Temple's inequality for a linear-plus-cubic potential in three dimensions

(a) A particle in three dimensions has H = −∇² + V with V = r³/4 − r (ħ²/2m = 1). E₀ is its lowest energy with angular momentum ℓ = 1. Enclose E₀ from the mean and variance of H in simple states, with a proved bound on the next level.
(b) As in (a), with V = r³/2 − r.
(c) As in (a), with V = r³ − r.

Bounds are rounded outwards (lower ones down, upper ones up), and energy variances are rounded up. Gaps and percentages come from the rounded numbers as printed.

(a) Writing ψ = rYf(r), with Y a spherical harmonic, makes f a radial function in 5 dimensions, with ∇²f = f″ + 4f′/r and weight r⁴.

Let E₁ be the next level in this sector. The harmonic potential V₀ = 9r²/16 has levels eₙ = (3/4)(4n + 5). Since
  V − V₀ + 7/3 = r³/4 − 9r²/16 − r + 7/3 = (r − 2)²(r/4 + 1/4) + (3/16)(r − 8/3)² ≥ 0
min–max gives E₁ ≥ 27/4 − 7/3 = 53/12.

If E₁ ≥ ρ, then (H − E₀)(H − ρ) ≥ 0, so a state of mean energy η < ρ and variance σ² gives Temple's bounds η − σ²/(ρ − η) ≤ E₀ ≤ η. Take ρ = 53/12.

For f = φ = r^(5/2) e^(−3r), (H + 9)f = (r³/4 − r + 27/r − 55/(4r²))φ. Averaging over the normalized φ², ⟨rⁿ⁺¹⟩/⟨rⁿ⟩ = (n + 10)/6, so ⟨1/r⁴⟩ = 3/7, ⟨1/r³⟩ = 3/7, ⟨1/r²⟩ = 1/2, ⟨1/r⟩ = 2/3, ⟨r⟩ = 5/3, ⟨r²⟩ = 55/18, ⟨r³⟩ = 55/9, ⟨r⁴⟩ = 715/54 and ⟨r⁶⟩ = 25025/324. Then
  (f, (H + 9)f) = ⟨r³/4 − r + 27/r − 55/(4r²)⟩ = 55/36 − 5/3 + 18 − 55/8 = 791/72
  ‖(H + 9)f‖² = ⟨r⁶/16 − r⁴/2 + 29r²/2 − 55r/8 − 54 + 55/(2r) + 729/r² − 1485/(2r³) + 3025/(16r⁴)⟩ = 25025/5184 − 715/108 + 1595/36 − 275/24 − 54 + 55/3 + 729/2 − 4455/14 + 9075/112 = 636077/5184
so η = −9 + 791/72 = 143/72 and σ² = 636077/5184 − (791/72)² = 2599/1296. Thus E₀ ≥ 143/72 − (2599/1296)/(53/12 − 143/72) = 14629/12600 > 1.16.

So 1.16 ≤ E₀ ≤ 1.99, a gap of 32% of the height above the bottom of the well (2.62). Numerically (uncertified) E₀ ≈ 1.847. On the same scale the lower bound misses it by 26%, and the upper by 5.5%. Weinstein's η − σ, which is first order in σ, gives only E₀ ≥ 0.56 for this state.

(b) The harmonic potential V₀ = r² has levels eₙ = 4n + 5. Since
  V − V₀ + 9/4 = r³/2 − r² − r + 9/4 = (1/2)r(r − 2)² + (r − 3/2)² ≥ 0
min–max gives E₁ ≥ 9 − 9/4 = 27/4.

Take ρ = 27/4.

For f = φ = r² e^(−3r), (H + 9)f = (r³/2 − r + 24/r − 10/r²)φ. Averaging over the normalized φ², ⟨rⁿ⁺¹⟩/⟨rⁿ⟩ = (n + 9)/6, so ⟨1/r⁴⟩ = 27/35, ⟨1/r³⟩ = 9/14, ⟨1/r²⟩ = 9/14, ⟨1/r⟩ = 3/4, ⟨r⟩ = 3/2, ⟨r²⟩ = 5/2, ⟨r³⟩ = 55/12, ⟨r⁴⟩ = 55/6 and ⟨r⁶⟩ = 5005/108. Then
  (f, (H + 9)f) = ⟨r³/2 − r + 24/r − 10/r²⟩ = 55/24 − 3/2 + 18 − 45/7 = 2077/168
  ‖(H + 9)f‖² = ⟨r⁶/4 − r⁴ + 25r² − 10r − 48 + 20/r + 576/r² − 480/r³ + 100/r⁴⟩ = 5005/432 − 55/6 + 125/2 − 15 − 48 + 15 + 2592/7 − 2160/7 + 540/7 = 471067/3024
so η = −9 + 2077/168 = 565/168 and σ² = 471067/3024 − (2077/168)² < 2.94. Thus E₀ ≥ 565/168 − 2.94/(27/4 − 565/168) > 2.49.

So 2.49 ≤ E₀ ≤ 3.37, a gap of 23% of the height above the bottom of the well (3.77). Numerically (uncertified) E₀ ≈ 3.226. On the same scale the lower bound misses it by 20%, and the upper by 3.8%. Weinstein's η − σ, which is first order in σ, gives only E₀ ≥ 1.64 for this state.

(c) The harmonic potential V₀ = 9r²/4 has levels eₙ = (3/2)(4n + 5). Since
  V − V₀ + 10/3 = r³ − 9r²/4 − r + 10/3 = r(r − 7/4)² + (5/4)(r − 13/8)² + 25/768 ≥ 0
min–max gives E₁ ≥ 27/2 − 10/3 = 61/6.

Take ρ = 61/6.

For f = φ = r^(3/2) e^(−3r), (H + 9)f = (r³ − r + 21/r − 27/(4r²))φ. Averaging over the normalized φ², ⟨rⁿ⁺¹⟩/⟨rⁿ⟩ = (n + 8)/6, so ⟨1/r⁴⟩ = 54/35, ⟨1/r³⟩ = 36/35, ⟨1/r²⟩ = 6/7, ⟨1/r⟩ = 6/7, ⟨r⟩ = 4/3, ⟨r²⟩ = 2, ⟨r³⟩ = 10/3, ⟨r⁴⟩ = 55/9 and ⟨r⁶⟩ = 715/27. Then
  (f, (H + 9)f) = ⟨r³ − r + 21/r − 27/(4r²)⟩ = 10/3 − 4/3 + 18 − 81/14 = 199/14
  ‖(H + 9)f‖² = ⟨r⁶ − 2r⁴ + 43r² − 27r/2 − 42 + 27/(2r) + 441/r² − 567/(2r³) + 729/(16r⁴)⟩ = 715/27 − 110/9 + 86 − 18 − 42 + 81/7 + 378 − 1458/5 + 19683/280 = 315293/1512
so η = −9 + 199/14 = 73/14 and σ² = 315293/1512 − (199/14)² < 6.49. Thus E₀ ≥ 73/14 − 6.49/(61/6 − 73/14) > 3.90.

So 3.90 ≤ E₀ ≤ 5.22, a gap of 25% of the height above the bottom of the well (5.31). Numerically (uncertified) E₀ ≈ 4.928. On the same scale the lower bound misses it by 19%, and the upper by 5.5%. Weinstein's η − σ, which is first order in σ, gives only E₀ ≥ 2.66 for this state.